Delsarte–Yudin bounds for 52 particles on the sphere S³ with the Gaussian core exp(−6r²)

N = 52 classical particles lie on the unit sphere in ℝ⁴, and r is the chord between two. The energy E sums exp(−6r²) over all 1326 pairs, and E₀ is its minimum.

Bounds are rounded outwards (lower ones down, upper ones up). Gaps come from the printed bounds, and shares of the gap are rounded so that they add up.

With t = x·y = 1 − r²/2, a pair has f(t) = exp(12t − 12). The zonal polynomials of S³ are P₁ = t, P₂ = (4t² − 1)/3, P₃ = 2t³ − t, P₄ = (16t⁴ − 12t² + 1)/5, P₅ = (16t⁵ − 16t³ + 3t)/3, P₆ = (64t⁶ − 80t⁴ + 24t² − 1)/7, … By the addition theorem, each structure factor S_k = 1 + (1/26) Σ_pairs P_k(t) is a sum of squares. For h = Σ c_k P_k,
E = 1352 c₀ − 26 h(1) + Σ_pairs (f − h) + 26 Σ_(k≥1) c_k S_k,
so E₀ ≥ 1352 c₀ − 26 h(1) if h ≤ f and c₁, c₂, … ≥ 0.

Where should h touch f? The uniform moments are ⟨t^j⟩ = 0, 1/4, 0, 1/8, 0, 5/64, 0, 7/128, … If S₁ to S_m vanished, a particle's 51 partners would have Σ t^j = 52⟨t^j⟩ − 1 = −1, 12, −1, 11/2, −1, 49/16, −1, 59/32, … up to j = m. Rule m, the Gauss or Radau quadrature for these sums, puts w partners at each root t of a polynomial. As f's derivatives are nonnegative, its Hermite interpolant there is an h ≤ f. Each has c_k ≥ 0, and proves E₀ ≥ 26 Σ w f. The last column is the rule's own 1 + Σ w P_(m+1)(t), which no real configuration can make negative. All entries are calculated from the unrounded t and w.
m | polynomial | t (w) | f(t) | lower bound | S_(m+1)
1 | 51t + 1 | −0.020 (51) | 4.856×10⁻⁶ | 0.006 | −16
2 | (t + 1)(50t − 11) | −1 (10.02), 0.220 (40.98) | 3.775×10⁻¹¹, 8.610×10⁻⁵ | 0.09 | −17
3 | 47t² + 3t − 11 | −0.517 (24.85), 0.453 (26.15) | 1.246×10⁻⁸, 0.001409 | 0.95 | −8.4
4 | (t + 1)(66t² − 16t − 11) | −1 (3.48), −0.305 (27.61), 0.547 (19.91) | 3.775×10⁻¹¹, 1.588×10⁻⁷, 0.004361 | 2.25 | −8.4
5 | 38t³ + 6t² − 17t − 1 | −0.725 (11.9), −0.058 (24.61), 0.625 (14.49) | 1.024×10⁻⁹, 3.061×10⁻⁶, 0.01112 | 4.19 | −4.3
6 | (t + 1)(128t³ − 18t² − 48t + 3) | −1 (1.51), −0.578 (15.36), 0.062 (21.91), 0.657 (12.23) | 3.775×10⁻¹¹, 5.963×10⁻⁹, 1.288×10⁻⁵, 0.01632 | 5.195 | −3.0
7 | 88t⁴ + 40t³ − 51t² − 15t + 3 | −0.845 (5.35), −0.423 (15.59), 0.142 (18.99), 0.672 (11.06) | 2.420×10⁻¹⁰, 3.818×10⁻⁸, 3.364×10⁻⁵, 0.01961 | 5.654 | 0.79
At m = 8 the rule needs w = −2.6 at t = −1. Rule 7 has S₉ = 6.4, S₁₀ = 1.1, S₁₁ = −2.9, S₁₂ = 1.2, S₁₃ = 0.90.

For an explicit h of degree 5, round the nodes to −0.7, −0.7, −0.1, −0.1, 0.6, 0.6 (doubled where h is tangent). Calculated unrounded and shown to 5 decimals (or to one digit where that would give 0), f's divided differences are
order 0: 1×10⁻⁹, 1×10⁻⁹, 2×10⁻⁶, 2×10⁻⁶, 0.00823, 0.00823
order 1: 2×10⁻⁸, 3×10⁻⁶, 0.00002, 0.01175, 0.09876
order 2: 0.00001, 0.00003, 0.01676, 0.12429
order 3: 0.00004, 0.01287, 0.15361
order 4: 0.00986, 0.10827
order 5: 0.07569
h = 1×10⁻⁹ + (2×10⁻⁸)(t + 0.7) + 0.00001(t + 0.7)² + 0.00004(t + 0.7)²(t + 0.1) + 0.00986(t + 0.7)²(t + 0.1)² + 0.07569(t + 0.7)²(t + 0.1)²(t − 0.6)
= −0.00017 − 0.00358t − 0.01918t² + 0.0022t³ + 0.08556t⁴ + 0.07569t⁵
= 0.00573 + 0.02118 P₁ + 0.03374 P₂ + 0.03895 P₃ + 0.02674 P₄ + 0.01419 P₅.
Here f − h = (t + 0.7)²(t + 0.1)²(t − 0.6)² f⁽⁶⁾(ξ)/720 ≥ 0, h(1) = 0.14053 and E₀ ≥ 4.0.

Rule 7 violates S₁₁ ≥ 0. Linear programs go further, with h ≤ f proved in interval arithmetic.
degree | k > 7 held at S_k ≈ 0 | nearest shells t (w) with w ≥ 0.01, uncertified | lower bound | next S_k ≤ −0.002 (k ≤ 24) | seconds
11 | 11 | −0.244 (9.44), 0.174 (16.83), 0.675 (10.79) | 5.730 | S₁₂ = −1.2 | 0.08
12 | 11, 12 | −0.154 (7.96), 0.185 (15.67), 0.676 (10.74) | 5.737 | S₁₃ = −1.2 | 0.1
13 | 11, 12, 13 | 0.004 (9.65), 0.23 (11.09), 0.678 (10.57) | 5.772 | S₂₁ = −0.14 | 0.1
21 | 11, 12, 13, 21 | 0.009 (9.71), 0.232 (10.9), 0.678 (10.57) | 5.772 | – | 0.2

The best of 1000 numerical descents has, numerically, 26 kinds of site, with t from −0.958 to 0.744. Its verified energy gives 5.772 ≤ E₀ ≤ 6.044. Relative to the upper bound, the gap is 100% at degree 1, 99% at 2, 84% at 3, 63% at 4, 31% at 5, 14% at 6, 6.5% at 7, 5.2% at 11, 5.1% at 12, 4.5% at 13 and 4.5% at 21.

Of the remaining gap of 0.272, Σ (f − h) supplies 47.1% (all shares are uncertified, and from unrounded values). Here the trial's pairs are assigned to the relaxed optimum's nearest shell in t:
r | partners, relaxed | partners, trial | share of gap
0.803 | 10.6 | 10.88 | 37.4%
1.239 | 10.9 | 11.04 | 3.6%
1.408 | 9.71 | 8.62 | 0.3%
1.627 | 1.73 | 4.31 | under 0.1%
1.672 | 8.32 | 5.62 | under 0.1%
1.788 | 6.01 | 6.42 | 0.4%
1.938 | 3.77 | 4.12 | 5.4%
The S_k supply 52.9%, with 14.8% from those that the next table leaves out. Forbidding P_k at degree 21 adds the last column to the relative gap. A 0 means zero within the solvers' tolerance.
k | c_k | relaxed S_k | trial S_k | share of gap | loss
1 | 0.0389 | 0 | 4.2×10⁻⁸ | under 0.1% | 96%
2 | 0.0663 | 0 | 0.00032 | 0.2% | 95%
5 | 0.0537 | 0 | 0.0074 | 3.8% | 52%
6 | 0.0281 | 0 | 0.037 | 10.0% | 23%
7 | 0.0108 | 0 | 0.19 | 19.8% | 7.2%
8 | 0 | 1.7 | 1.9 | 0% | 0
9 | 0 | 4.6 | 3.9 | 0% | 0
10 | 0 | 0.74 | 0.78 | 0% | 0
13 | 0.00133 | 0 | 0.34 | 4.3% | 0.47%

No slack term can exceed the gap, so a ground state has every r ≥ 0.32 (by interval bounds on the last f − h; the trial's least is 0.716) and S₁ ≤ 0.272/(26c₁) ≤ 0.27, or |Σx| ≤ 3.8.